BC₃²²⁺ as a chain of two pairs: a lower bound from the local energy, built term by term

An electron moves around these fixed nuclei, with positions (x, y, z) in bohr:
  1: charge 5 at (0, 0, −0.391)
  2: charge 6 at (0, 0, −0.191)
  3: charge 6 at (0, 0, 0.109)
  4: charge 6 at (0, 0, 0.309)
E is the ground-state energy. In atomic units, without the constant repulsion between the nuclei, H = −∇²/2 + V, where V is the sum over the nuclei of −(charge)/(distance from the nucleus). Write Δ for ∇².
A variational calculation with many Gaussians gives E ≈ −77.30 (computed). The task is to prove a lower bound without a basis set.

Terms that are alike share a coefficient, and are written as sums:
  Σ is over all the nuclei
  Σ_A is over nucleus 1
  Σ_B is over nucleus 2
  Σ_C is over nucleus 3
  Σ_D is over nucleus 4
  Σ_K is over the pair (1, 2), 0.20 apart
  Σ_L is over the pair (3, 4), 0.20 apart
  Σ_M is over the pair (2, 3), 0.30 apart
Inside a sum, a is the electron's distance from the first nucleus and b from the second. So |∇a| = 1 and Δa = 2/a, and c = ∇a·∇b is the cosine of the angle between the directions to the two nuclei. Also r² = x² + y² + z².

The local energy of φ = exp(−S) is
  W = Hφ/φ = V + ΔS/2 − |∇S|²/2.
For any state ψ, integration by parts gives ⟨ψ|H − W|ψ⟩ = ∫|∇ψ − ψ∇φ/φ|²/2 ≥ 0, so E ≥ inf W (Barta's inequality). Here S must be finite inside the region. It may have cusps, but no kink across a surface, which would add a delta function to W. W is concave in the coefficients of S, so optimizing them is a convex problem with one constraint for each configuration, and only a few constraints are active. Adding a multiple of f to S changes W at the rate Δf/2 − ∇S·∇f. It can raise the best bound by at most its coefficient times the sum of these rates, weighted by the active constraints' Lagrange multipliers. Limits are for ε → 0⁺. Where W diverges, the constraint is that its leading coefficient is not negative, and the rates are those of that coefficient. The rates use the printed coefficients. Multipliers and optimized values are only computed. The multipliers add up to 1, apart from those where W diverges, and negligible ones are left out. “Proved” means that W ≥ the bound was verified for all configurations by interval arithmetic on boxes, with 1/r as a coordinate far away, and with each pole bounded through its coefficient. Proved bounds are rounded down, and the gaps and their percentages come from the bounds and E as printed.

Start with S = α Σ_A(a) + β Σ_B(a) + γ Σ_C(a) + δ Σ_D(a), a product of orbitals on all the nuclei. W's poles at the nuclei must not be negative, so α ≥ 5, β ≥ 6, γ ≥ 6 and δ ≥ 6. But far away all the ∇a are parallel, so |∇S|² tends to at least 529, and the best bound is only −529/2. S needs each cusp only near its own nucleus.

Each new term comes from a scan of simple ones, with additive constants sized from the variational calculation. Every candidate in turn is added, with all the coefficients roughly optimized, and one is picked by how close its bound comes to the computed E, with a penalty for a long formula. The other candidates shown are sampled afterwards, favouring those that gain, but leaving out any that beat it or nearly tie. Pairs of the candidates shown are tried too, though some may be skipped. A pair is kept only if it looks clearly better than those tried that include the term picked and have no tiny coefficient. The search also tries dropping a term that it added earlier, or changing any additive constant in it. These tries are reported only when they are adopted.

Round 1. About 340 candidates are tried for a term ηf, including these:
  f = Σ_L(ln(0.01 + ab)), Δf = Σ_L(2a/(b(0.01 + ab)) + 2b/(a(0.01 + ab)) + 2c/(0.01 + ab) − a²/(0.01 + ab)² − b²/(0.01 + ab)² − 2abc/(0.01 + ab)²).
  f = Σ_K(1/(a + b)), Δf = Σ_K(−2/(a(a + b)²) − 2/(b(a + b)²) + 4(1 + c)/(a + b)³).
  f = Σ_L(ln(0.03 + ab)), Δf = Σ_L(2a/(b(0.03 + ab)) + 2b/(a(0.03 + ab)) + 2c/(0.03 + ab) − a²/(0.03 + ab)² − b²/(0.03 + ab)² − 2abc/(0.03 + ab)²).
  f = ln(Σ(exp(−5a))), for which, with m for the sum, ∇m = Σ((−5 exp(−5a))∇a), Δm = Σ((25 − 10/a) exp(−5a)) and Δf = Δm/m − |∇m|²/m².
With all the coefficients optimized again:
  f | best η | bound
  Σ_L(ln(0.01 + ab)) | 0.90 | −184.2
  Σ_K(1/(a + b)) | −0.31 | −243.3
  Σ_L(ln(0.03 + ab)) | 0.99 | −198.1
  ln(Σ(exp(−5a))) | −1.7 | −80.5
Keep ln(Σ(exp(−5a))), so that S = α Σ_A(a) + β Σ_B(a) + γ Σ_C(a) + δ Σ_D(a) + η ln(Σ(exp(−5a))).
With η = −1.74, δ = 0.8, γ = 0.81, β = 1.2 and α = −0.23, E ≥ −80.6 is proved, which leaves a gap of 3.3 to the computed E.
At the optimum, the active constraints are:
  (1) (0.115, 0, 0.12), 0.12 from nucleus 3: multiplier 0.63
  (2) (0.06, 0, −0.23), 0.072 from nucleus 2: multiplier 0.17
  (3) (0, 0, 0.43), 0.12 from nucleus 4: multiplier 0.11
  (4) (0.1, 0, 0.12), 0.10 from nucleus 3: multiplier 0.06
  (5) (0.04, 0, 0.11), 0.040 from nucleus 3: multiplier 0.03

Round 2. About 270 candidates are tried for a term ζf, including these:
  f = ln(Σ_A(exp(−3a)) + Σ_B(exp(−3a)) + Σ_C(exp(−3a)) + 0.1 Σ_D(exp(−3a))).
  f = ln(Σ_A(exp(−5a)) + Σ_B(exp(−5a)) + 0.03 Σ_C(exp(−5a)) + Σ_D(exp(−5a))).
  f = ln(Σ_A(exp(−12a)) + Σ_B(exp(−12a)) + Σ_C(exp(−12a)) + 0.2 Σ_D(exp(−12a))).
  f = Σ_D(a²/(0.2 + a)), Δf = Σ_D(6/(0.2 + a) − 6a/(0.2 + a)² + 2a²/(0.2 + a)³).
  f = Σ_M(ln(a + b)), Δf = Σ_M(2/(a(a + b)) + 2/(b(a + b)) − 2(1 + c)/(a + b)²).
  f = Σ_C(a²/(0.5 + a)), Δf = Σ_C(6/(0.5 + a) − 6a/(0.5 + a)² + 2a²/(0.5 + a)³).
With all the coefficients optimized again:
  f | rates at (1), (2), (3), (4), (5) | weighted sum | best ζ | bound
  ln(Σ_A(exp(−3a)) + Σ_B(exp(−3a)) + Σ_C(exp(−3a)) + 0.1 Σ_D(exp(−3a))) | 0.182, −12.2, 24.7, −2.78, −32.1 | −0.37 | no gain (meaning under about 1% of what is left to gain)
  ln(Σ_A(exp(−5a)) + Σ_B(exp(−5a)) + 0.03 Σ_C(exp(−5a)) + Σ_D(exp(−5a))) | 7.7, −24, 19, 5.2, −5.7 | 3.0 | 0.38 | −79.76
  ln(Σ_A(exp(−12a)) + Σ_B(exp(−12a)) + Σ_C(exp(−12a)) + 0.2 Σ_D(exp(−12a))) | −0.74, −48, 56, −18, −200 | −9.5 | −0.15 | −79.45
  Σ_D(a²/(0.2 + a)) | 1.2, −2.4, −0.64, 1.8, 3.3 | 0.48 | 0.77 | −80.21
  Σ_M(ln(a + b)) | −5.2, 1.7, −21, −1.1, 51 | −3.8 | −0.28 | −79.55
  Σ_C(a²/(0.5 + a)) | 1.4, −0.88, −4.7, 1.9, 4.2 | 0.46 | 3.1 | −79.68
Keep ln(Σ_A(exp(−12a)) + Σ_B(exp(−12a)) + Σ_C(exp(−12a)) + 0.2 Σ_D(exp(−12a))), so that S = α Σ_A(a) + β Σ_B(a) + γ Σ_C(a) + δ Σ_D(a) + η ln(Σ(exp(−5a))) + ζ ln(Σ_A(exp(−12a)) + Σ_B(exp(−12a)) + Σ_C(exp(−12a)) + 0.2 Σ_D(exp(−12a))).
With ζ = −0.15, η = −1.32, δ = 1.1, γ = 0.34, β = 0.8 and α = 0.44, E ≥ −79.5 is proved, which leaves a gap of 2.2.
At the optimum, the active constraints are:
  (1) (0.121, 0, 0.128), 0.12 from nucleus 3: multiplier 0.44
  (2) (0.15, 0, 0.26), 0.16 from nucleus 4: multiplier 0.27
  (3) (0.05, 0, −0.24), 0.070 from nucleus 2: multiplier 0.16
  (4) (0.15, 0, −0.01), 0.19 from nucleus 3: multiplier 0.13
  (5) (ε, 0, 0.109), on nucleus 3: εW → γ − 2.99η − 11.5ζ − 6 (to three digits), multiplier 1

Round 3. About 260 candidates are tried for a term κf, including these:
  f = Σ_B(ln(0.01 + a²)), Δf = Σ_B(6/(0.01 + a²) − 4a²/(0.01 + a²)²).
  f = Σ_K(1/(a + b)).
  f = Σ_C(1/(0.03 + a²)), Δf = Σ_C(8a²/(0.03 + a²)³ − 6/(0.03 + a²)²).
  f = ln(Σ(1/(0.3 + a))), for which, with m for the sum, ∇m = Σ((−1/(0.3 + a)²)∇a), Δm = Σ(2/(0.3 + a)³ − 2/(a(0.3 + a)²)) and Δf = Δm/m − |∇m|²/m².
  f = Σ_K(ab/(0.2 + a + b)), Δf = Σ_K(2a/(b(0.2 + a + b)) + 2b/(a(0.2 + a + b)) + 2c/(0.2 + a + b) − 2a(2 + c)/(0.2 + a + b)² − 2b(2 + c)/(0.2 + a + b)² + 4ab(1 + c)/(0.2 + a + b)³).
  f = Σ_M(a/(a + b)), Δf = Σ_M(2/(a(a + b)) − 2(2 + c)/(a + b)² − 2a/(b(a + b)²) + 4a(1 + c)/(a + b)³).
  f = z/(0.1 + r²), Δf = 8r²z/(0.1 + r²)³ − 10z/(0.1 + r²)².
With all the coefficients optimized again:
  f | rates at (1), (2), (3), (4), (5) | weighted sum | best κ | bound
  Σ_B(ln(0.01 + a²)) | −9.8, −19, 100, −8.1, 0 | 5.5 | 0.031 | −79.34
  Σ_K(1/(a + b)) | 7.6, 8.4, −210, 13, 0 | −26 | −0.0055 | −79.40
  Σ_C(1/(0.03 + a²)) | 110, 510, 130, 310, 0 | 250 | 0.00026 | −79.41
  ln(Σ(1/(0.3 + a))) | 2.3, 6.1, −8.0, 2.7, −1.3 | 0.43 | 0.32 | −79.39
  Σ_K(ab/(0.2 + a + b)) | −0.30, −1.9, 1.8, 0.18, 0 | −0.33 | −2.1 | −78.90
  Σ_M(a/(a + b)) | 2.2, 3.3, 9.9, 1.5, −3.3 | 0.34 | no gain
  z/(0.1 + r²) | −21, −10, 34, 6.0, 0 | −5.7 | −0.038 | −79.32
Keep Σ_K(ab/(0.2 + a + b)), so that S = α Σ_A(a) + β Σ_B(a) + γ Σ_C(a) + δ Σ_D(a) + η ln(Σ(exp(−5a))) + ζ ln(Σ_A(exp(−12a)) + Σ_B(exp(−12a)) + Σ_C(exp(−12a)) + 0.2 Σ_D(exp(−12a))) + κ Σ_K(ab/(0.2 + a + b)).
With κ = −2, ζ = −0.146, η = −1.24, δ = 1.1, γ = 0.63, β = 1.73 and α = 0.42, E ≥ −78.96 is proved, which leaves a gap of 1.7.
At the optimum, the active constraints with the largest multipliers, apart from those where W diverges, are:
  (1) (0.116, 0, 0.117), 0.12 from nucleus 3: multiplier 0.37
  (2) (0.125, 0, 0.269), 0.13 from nucleus 4: multiplier 0.25
  (3) (0.15, 0, 0), 0.19 from nucleus 3: multiplier 0.19
  (4) (0.105, 0, −0.246), 0.12 from nucleus 2: multiplier 0.18

Round 4. About 240 candidates are tried for a term νf, including these:
  f = Σ_C(ln(0.5 + a)), Δf = Σ_C(2/(a(0.5 + a)) − 1/(0.5 + a)²).
  f = Σ_B(a²/(0.2 + a)), Δf = Σ_B(6/(0.2 + a) − 6a/(0.2 + a)² + 2a²/(0.2 + a)³).
  f = Σ_D(ln(0.2 + a)), Δf = Σ_D(2/(a(0.2 + a)) − 1/(0.2 + a)²).
  f = Σ_B(a²/(0.5 + a)), Δf = Σ_B(6/(0.5 + a) − 6a/(0.5 + a)² + 2a²/(0.5 + a)³).
With all the coefficients optimized again:
  f | best ν | bound
  Σ_C(ln(0.5 + a)) | −1.4 | −78.57
  Σ_B(a²/(0.2 + a)) | −0.60 | −78.83
  Σ_D(ln(0.2 + a)) | −0.20 | −78.65
  Σ_B(a²/(0.5 + a)) | no gain
Keep Σ_C(ln(0.5 + a)), so that S = α Σ_A(a) + β Σ_B(a) + γ Σ_C(a) + δ Σ_D(a) + η ln(Σ(exp(−5a))) + ζ ln(Σ_A(exp(−12a)) + Σ_B(exp(−12a)) + Σ_C(exp(−12a)) + 0.2 Σ_D(exp(−12a))) + κ Σ_K(ab/(0.2 + a + b)) + ν Σ_C(ln(0.5 + a)).
With ν = −1.4, κ = −2, ζ = −0.124, η = −1.5, δ = 0.2, γ = 2.9, β = 1.2 and α = 0.17, E ≥ −78.61 is proved, which leaves a gap of 1.3.
At the optimum, the active constraints with the largest multipliers, apart from those where W diverges, are:
  (1) (0.097, 0, 0.142), 0.10 from nucleus 3: multiplier 0.29
  (2) (0.15, 0, 0), 0.19 from nucleus 3: multiplier 0.28
  (3) (0.11, 0, −0.24), 0.12 from nucleus 2: multiplier 0.23
  (4) (0.09, 0, 0.24), 0.11 from nucleus 4: multiplier 0.12

Round 5. About 230 candidates are tried for a term τf, including these:
  f = z/(0.1 + r²)², Δf = 24r²z/(0.1 + r²)⁴ − 20z/(0.1 + r²)³.
  f = ln(Σ(1/(0.02 + a²))), for which, with m for the sum, ∇m = Σ((−2a/(0.02 + a²)²)∇a), Δm = Σ(8a²/(0.02 + a²)³ − 6/(0.02 + a²)²) and Δf = Δm/m − |∇m|²/m².
  f = ln(2 Σ_A(exp(−12a)) + Σ_B(exp(−12a)) + Σ_C(exp(−12a)) + Σ_D(exp(−12a))).
  f = ln(Σ(1/(0.2 + a²))), for which, with m for the sum, ∇m = Σ((−2a/(0.2 + a²)²)∇a), Δm = Σ(8a²/(0.2 + a²)³ − 6/(0.2 + a²)²) and Δf = Δm/m − |∇m|²/m².
With all the coefficients optimized again:
  f | best τ | bound
  z/(0.1 + r²)² | −0.0050 | −78.34
  ln(Σ(1/(0.02 + a²))) | 0.018 | −78.54
  ln(2 Σ_A(exp(−12a)) + Σ_B(exp(−12a)) + Σ_C(exp(−12a)) + Σ_D(exp(−12a))) | 0.024 | −78.52
  ln(Σ(1/(0.2 + a²))) | −0.12 | −78.52
Keep z/(0.1 + r²)², so that S = α Σ_A(a) + β Σ_B(a) + γ Σ_C(a) + δ Σ_D(a) + η ln(Σ(exp(−5a))) + ζ ln(Σ_A(exp(−12a)) + Σ_B(exp(−12a)) + Σ_C(exp(−12a)) + 0.2 Σ_D(exp(−12a))) + κ Σ_K(ab/(0.2 + a + b)) + ν Σ_C(ln(0.5 + a)) + τz/(0.1 + r²)².
With τ = −0.005, ν = −1.6, κ = −3, ζ = −0.066, η = −1.736, δ = −0.33, γ = 3.26, β = 1.605 and α = 0.01, E ≥ −78.37 is proved, which leaves a gap of 1.1.

In all, S = 0.01 Σ_A(a) + 1.605 Σ_B(a) + 3.26 Σ_C(a) − 0.33 Σ_D(a) − 1.736 ln(Σ(exp(−5a))) − 0.066 ln(Σ_A(exp(−12a)) + Σ_B(exp(−12a)) + Σ_C(exp(−12a)) + 0.2 Σ_D(exp(−12a))) − 3 Σ_K(ab/(0.2 + a + b)) − 1.6 Σ_C(ln(0.5 + a)) − 0.005z/(0.1 + r²)²
gives E ≥ −78.37. The gap is 1.4% of the binding energy, −E.